The 3dσ level of SiH¹⁴⁺ at R = 0.8 bohr

An electron in ℝ³ has H = −½Δ − 14/r_A − 1/r_B in atomic units, with A and B fixed 0.8 apart. In ξ = (r_A+r_B)/0.8 and η = (r_B−r_A)/0.8, 3dσ has axial angular momentum m = 0, no node in ξ and 2 nodes in η. We enclose the 3dσ eigenvalue E.

Bounds are rounded outwards (lower ones down, upper ones up). Gaps and percentages come from the printed numbers, unless stated otherwise.

At R = 0 the level is the 3d state of charge 15, at −25/2. 1sσ, 2pσ and 3dσ never cross, so at large R they end at −98 (n = 1 on A), −49/2 (n = 2 on A) and −98/9 (n = 3 on A), 3dσ with parabolic numbers n₁ = 0, n₂ = 2.

With E = −(25/8)p², 2r_Ar_B(H−E) splits into
X = −∂(ξ²−1)∂ + p²(ξ²−1) − 12ξ on ξ > 1 and Y = −∂(1−η²)∂ + p²(1−η²) − 10.4η on |η| < 1.
Let α be X's lowest eigenvalue, and β Y's third. Both grow with p, and they cancel at the p of 3dσ. So any p and λ with α ≥ λ ≥ −β prove E ≥ −(25/8)p², and the reverse inequalities prove the reverse.

For a lower bound take p = 2.06 and λ = −10.35, and put ν = 12/2p = 300/103 and x = 4.12(ξ−1). Expand in Laguerre functions, f = e^(−x/2) Σ cₖLₖ(x). X is the diagonal 8.24(k+1/2) − ν(ν−1) − 12, plus D†D with D = x d/dx + x/2 − 197/103. D†D is a sum of squares that link neighbouring k. Dropping the squares that reach k ≥ 3 can only lower X + 10.35. It leaves a diagonal tail ≥ 21.6 and this form, exact in the proof and rounded here:
−3.101c₀² + 5.139c₁² + 13.38c₂² + (1.913c₀ + c₁)² + (0.9126c₁ + 2c₂)².
Gaussian elimination, here and below on the exact form, gives the pivots 0.557 (c₀), 0.409 (c₁), 9.23 (c₂). Each negative one counts an eigenvalue under λ, and with no negative pivot, α ≥ −10.35.

On series Σ (2l+1)uₗPₗ(η) of Legendre polynomials, Y − 10.35 has the form Σ [(2l+1)(l²+l−20.75)uₗ² + 10.4(l+1)(uₗ−uₗ₊₁)² + 4.2436(l+1)(l+2)(uₗ−uₗ₊₂)²/(2l+3)]. Dropping the squares that reach l ≥ 8 leaves a tail ≥ 51.25 and this symmetric 8×8 band matrix:
l | diagonal | to l+1 | to l+2 | pivot
0 | −7.521 | −10.4 | −2.829 | −7.52
1 | −19.96 | −20.8 | −5.092 | −5.58
2 | −11.65 | −31.2 | −7.275 | 40.6
3 | 26.07 | −41.6 | −9.430 | 24.6
4 | 105.7 | −52 | −11.57 | 24.1
5 | 239.3 | −62.4 | −13.71 | 37.9
6 | 423.0 | −72.8 | – | 176
7 | 615.3 | – | – | 545
With 2 negative pivots, β ≥ 10.35 and E ≥ −(25/8)(2.06)² ≥ −13.27.

For an upper bound keep every square, but set the coefficients with k ≥ 3 or l ≥ 8 to zero, which can only raise α and β. At p = 2.05, λ = −10.35 and ν = 120/41, X + 10.35 gives
−3.190c₀² + 5.010c₁² + 13.21c₂² + (1.927c₀ + c₁)² + (0.9268c₁ + 2c₂)² + (−0.07317c₂)²,
which is about −0.17 at (c₀, c₁, c₂) = (4, −1, 0), so α < −10.35. Y − 10.35 gives Σ [(2l+1)(l²+l−20.75)uₗ² + 10.4(l+1)(uₗ−uₗ₊₁)² + 4.2025(l+1)(l+2)(uₗ−uₗ₊₂)²/(2l+3)]:
l | diagonal | to l+1 | to l+2 | pivot
0 | −7.548 | −10.4 | −2.802 | −7.55
1 | −20.01 | −20.8 | −5.043 | −5.68
2 | −11.74 | −31.2 | −7.204 | 39.8
3 | 25.93 | −41.6 | −9.339 | 23.9
4 | 105.5 | −52 | −11.46 | 21.1
5 | 239.1 | −62.4 | −13.58 | 7.36
6 | 438.6 | −72.8 | – | −927
7 | 716.1 | – | – | 762
With 3 negative pivots, β < 10.35 and E < −13.13.

Keeping N Laguerre and L Legendre terms, and tuning p, gives these bounds on E. The spreads are the distances between the two bounds on α, and on β, at the true p.
N | L | α spread | β spread | lower | upper | gap/(−E) | time
0 | 0 | – | – | −206 | none | – | 5 ms
2 | 4 | 0.07 | 2 | −15.6 | −11.9 | 28% | 7 ms
2 | 6 | 0.07 | 0.2 | −13.59 | −13.15 | 3.3% | 8 ms
3 | 8 | 6×10⁻⁶ | 0.0008 | −13.2108 | −13.2093 | 0.011% | 7 ms
3 | 10 | 6×10⁻⁶ | 7×10⁻⁷ | −13.209434 | −13.209422 | 9.1×10⁻⁵% | 7 ms
4 | 12 | 6×10⁻⁸ | 2×10⁻¹⁰ | −13.20942528 | −13.20942516 | 9.1×10⁻⁷% | 7 ms
The first row, with no squares, solves 2p + 6/p − 36/p² = 16.4. With long cuts but one whole group of squares omitted, the bound is −46.1 without 10.4(1−η) (249% too low), −22.9 without p²(1−η²) (73% too low) and −17.7 without D†D (34% too low).

Uncertified, the eigenfunctions of X and Y for 3dσ have ⟨ξ⟩ = 1.416, ⟨ξ²⟩ = 2.152, ⟨η⟩ = −0.306 and ⟨η²⟩ = 0.452. So ⟨1/r_A⟩ = (5/2)(1.416 − 0.306)/(2.152 − 0.452) = 1.63, ⟨1/r_B⟩ = (5/2)(1.416 + 0.306)/(2.152 − 0.452) = 2.53. Their unrounded values give ⟨−½Δ⟩ = 12.2 and, by the virial theorem, dE/dR = 1.3.

Going through the united atom's n = 3 shell, cuts that reach a gap of 0.01% before rounding give:
level | ξ, η nodes | p | N | L | E
3sσ | 2, 0 | 1.9 | 4 | 7 | [−11.574, −11.572]
3pσ | 1, 1 | 2.0 | 3 | 8 | [−11.916, −11.915]
3pπ | 1, 0 | 1.9 | 4 | 7 | [−11.702, −11.701]
3dσ | 0, 2 | 2.1 | 3 | 9 | [−13.210, −13.209]
3dπ | 0, 1 | 2.0 | 3 | 7 | [−12.214, −12.212]
3dδ | 0, 0 | 1.9 | 2 | 6 | [−11.882, −11.880]
This proves 3dσ < 3dπ < 3pσ < 3dδ < 3pπ < 3sσ.